Weighted clusters for the spin-1/2 Heisenberg model in a field on the rhombus-decorated square lattice, h = 1.5

Spins 1/2 sit on the infinite square lattice with every bond replaced by two paths of two bonds. Its 2D cell has five sites (A, B1 to B4), and B1(0,1) is B1 shifted by (0,1) cells. Each cell's eight bonds are equivalent, with J = 1: A–B1, A–B1(0,1), A–B2, A–B2(1,0), A–B3, A–B3(−1,0), A–B4, A–B4(0,1).
H = Σ J Sᵢ·Sⱼ − h Σ Sᶻᵢ counts each bond once, with h = 1.5 and ħ = 1. Bound the ground-state energy per site, e.

Bounds are rounded outwards (lower ones down, upper ones up), and the levels in the term-by-term sum down; a tiny safety margin can shift even round values. Unless stated otherwise, gaps and percentages come from the printed numbers.

Let c be the mean of ⟨S·S⟩ over the bonds and m(A), m(B) those of ⟨Sᶻ⟩ over each letter's sites. Then e = 1.6 c − 0.3 m(A) − 1.2 m(B). Let each bond take the field 0.1875 |J| from an A site and 0.75 |J| from a B site. One bond splits by its total Sᶻ, with levels −0.25 ± √(0.5² + 0.28125²), −0.21875, 0.71875. Term by term, e ≥ −(8/5) × 0.8237 > −1.3180.

Any state bounds e from above. These repeat a unit along the given cell vectors, perhaps with commuting or disjoint gates on top, so that interval arithmetic can evaluate them on the infinite lattice.
optimized unit | repeated by | e ≤
five unentangled spins | (1,0) (0,1) | −0.85 + 10⁻⁶
five spins with 8 commuting gates exp(−iθSᶻSᶻ), one a bond, in local axes | (1,0) (0,1) | −0.9361
one 15-site cluster | (1,1) (1,−2) | −0.9129
one 15-site cluster joined by three 4-site gates | (1,1) (1,−2) | −0.9417

For Anderson's cluster bound, spread one cell's total couplings, 8 for c, −1.5 for m(A) and −6 for m(B), over the matching terms in a cluster, to make an operator W. Averaged over its symmetry copies, ⟨W⟩ = 5e in the ground state, so e ≥ λ/5 for its lowest eigenvalue λ. The weights can be tuned, and other terms added with weights that cancel over equivalent places, since neither changes that average. These are six of 50 clusters tried with tuned weights, each the best trade-off of bound and simplicity in its size range, except V, picked as a weaker contrast:
I, a bond with three of its eight neighbours: A, B1, A(0,−1), B3, B3(−1,0)
II, a bond with five of its eight neighbours: A, B1, A(0,−1), B3, B3(−1,0), B2, B2(1,0)
III, A with seven of its eight neighbours and one further site: A, B1, B2, B2(1,0), B1(0,1), B3, B3(−1,0), B4, A(0,−1)
IV, A with its eight neighbours and three further sites: A, B1, B2, B2(1,0), B1(0,1), B3, B3(−1,0), B4, B4(0,1), A(0,−1), A(1,0), A(−1,0)
V, an octagon with four of its 20 neighbours: A, B1, A(0,−1), B2(0,−1), A(−1,−1), B1(−1,0), A(−1,0), B2, B4, B3(−1,0), B4(−1,0), B3(−1,−1)
VI, A with its eight neighbours and four further sites: A, B1, B2, B3, B4, B1(0,1), B2(1,0), B3(−1,0), B4(0,1), A(1,0), A(−1,0), A(0,1), A(0,−1)

The table has certified lower bounds on e, with the number of free weights in brackets. The gap is from a row's best bound to the best trial state's energy, relative to that energy's magnitude, 0.9417.
cluster | sites | bonds | equal weights | tuned weights | added pair terms | added three-site terms | gap | seconds
I | 5 | 4 | −1.0706 | −1.0128 (4) | −1.0120 (8) | −1.0120 (10) | 7.5% | 0.2
II | 7 | 6 | −1.0337 | −0.9809 (6) | −0.9804 (16) | −0.9804 (37) | 4.1% | 0.6
III | 9 | 9 | −1.0023 | −0.9586 (11) | −0.9585 (41) | −0.9585 (162) | 1.8% | 0.9
IV | 12 | 14 | −0.9921 | −0.9451 (8) | −0.9434 (36) | −0.9434 (198) | 0.18% | 8
V | 12 | 16 | −0.9859 | none free | none free | none free | 4.7% | 0.5
VI | 13 | 16 | −0.9868 | −0.9435 (2) | −0.9434 (4) | not run | 0.18% | 3
On IV, tuned weights close 93% of the gap from −0.9921, added pair terms 3.4% and added three-site terms none. The 9 sites of III beat the 12 of V by 0.0274.

Number the sites of IV from 1 to 12. Each row's terms share its weight evenly.
for | terms | equal weight | mean in a ground state of that W | tuned weight
c | 1–2, 1–8 | 8/7 | −0.286 | 1.71
c | 1–3, 1–4, 1–6, 1–7 | 16/7 | −0.286 | 3.46
c | 1–5, 1–9 | 8/7 | −0.318 | 1.18
c | 2–10, 8–10 | 8/7 | −0.454 | 0.54
c | 3–12, 4–11, 6–11, 7–12 | 16/7 | −0.454 | 1.11
m(A) | 1 | −0.375 | −0.402 | −0.63
m(A) | 10 | −0.375 | −0.362 | −0.28
m(A) | 11, 12 | −0.75 | −0.362 | −0.59
m(B) | 2, 8 | −1.5 | 0.420 | −1.95
m(B) | 3, 4, 6, 7 | −3 | 0.420 | −4.07
m(B) | 5, 9 | −1.5 | 0.486 | 0.02
Equal weights let c be −0.454 on 3–12 but −0.286 on the equivalent 1–3. Tuning gives these two terms the weights 0.28 and 0.87, and both means become −0.310 in a mixture of the tuned W's lowest states. For total Sᶻ = 1, 2, 3, 4, 5, W's lowest levels are −4.5277, −4.7248, −4.7272, −4.7162, −4.6920, and no other sector goes below the least of them. With these rounded weights, interval Cholesky factorization proves W ≥ −4.7273, so e ≥ −0.9455. The table's −0.9451 comes from a separate certificate, with the weights tuned to seven decimals.

That optimum still tells apart operators that the lattice makes equivalent. Added terms equalize the sets (a) and (b) in turn, each the best of up to four tried, using three of the 28 further free weights.
set | added terms | mean just before its turn | weight
(a) | SˣSˣ + SʸSʸ on 2–11, 2–12, 8–11, 8–12 | −0.028 | 0.06
(a) | SˣSˣ + SʸSʸ on 3–10, 4–10, 6–10, 7–10 | −0.028 | 0.06
(a) | SˣSˣ + SʸSʸ on 5–11, 5–12, 9–11, 9–12 | −0.074 | −0.12
(b) | SˣSˣ + SʸSʸ on 3–11, 4–12, 6–12, 7–11 | −0.024 | 0.06
(b) | SˣSˣ + SʸSʸ on 5–10, 9–10 | −0.112 | −0.06
The eleven earlier weights are now 1.71, 3.43, 1.12, 0.58, 1.16, −0.6, −0.3, −0.6, −2.11, −4.28, 0.39. With this rounding, W ≥ −4.7181, so e ≥ −0.9437, a gain of 0.0018. With unrounded weights, the two steps bring 46% and 54% of the gain. The table's −0.9434 comes from a separate certificate, with all 36 free weights tuned to seven decimals.

The best lower bound is the table's entry for IV with added pair terms, whose certificate isn't printed. So −0.9434 ≤ e ≤ −0.9417. Diagonalizing 10 sites with periods (1,1) (1,−1) gives an uncertified −0.9500, which the lower bound rules out for the infinite lattice.

Retuning cluster IV, without added terms, at other values of h gives these bounds, beside its uncertified means:
h | e ≥ | c | m(A) | m(B)
0 | −0.5001 | −0.31 | 0.00 | 0.00
0.5 | −0.6462 | −0.31 | −0.38 | 0.47
1 | −0.7955 | −0.31 | −0.39 | 0.47
2 | −1.0949 | −0.31 | −0.39 | 0.47
2.5 | −1.2448 | −0.31 | −0.39 | 0.47
3.5 | −1.5454 | −0.31 | −0.38 | 0.47
Used as a trial state at another h, the original ground state has energy e + (−0.2 m(A) − 0.8 m(B))(h − 1.5), which can't be below that row's bound. Since e ≤ −0.9417, h = 3.5 gives 0.2 m(A) + 0.8 m(B) ≤ (−1.5454 + 0.9417)/(−2) ≤ 0.302 and h = 0.5 gives 0.2 m(A) + 0.8 m(B) ≥ (−0.6462 + 0.9417)/1 ≥ 0.295.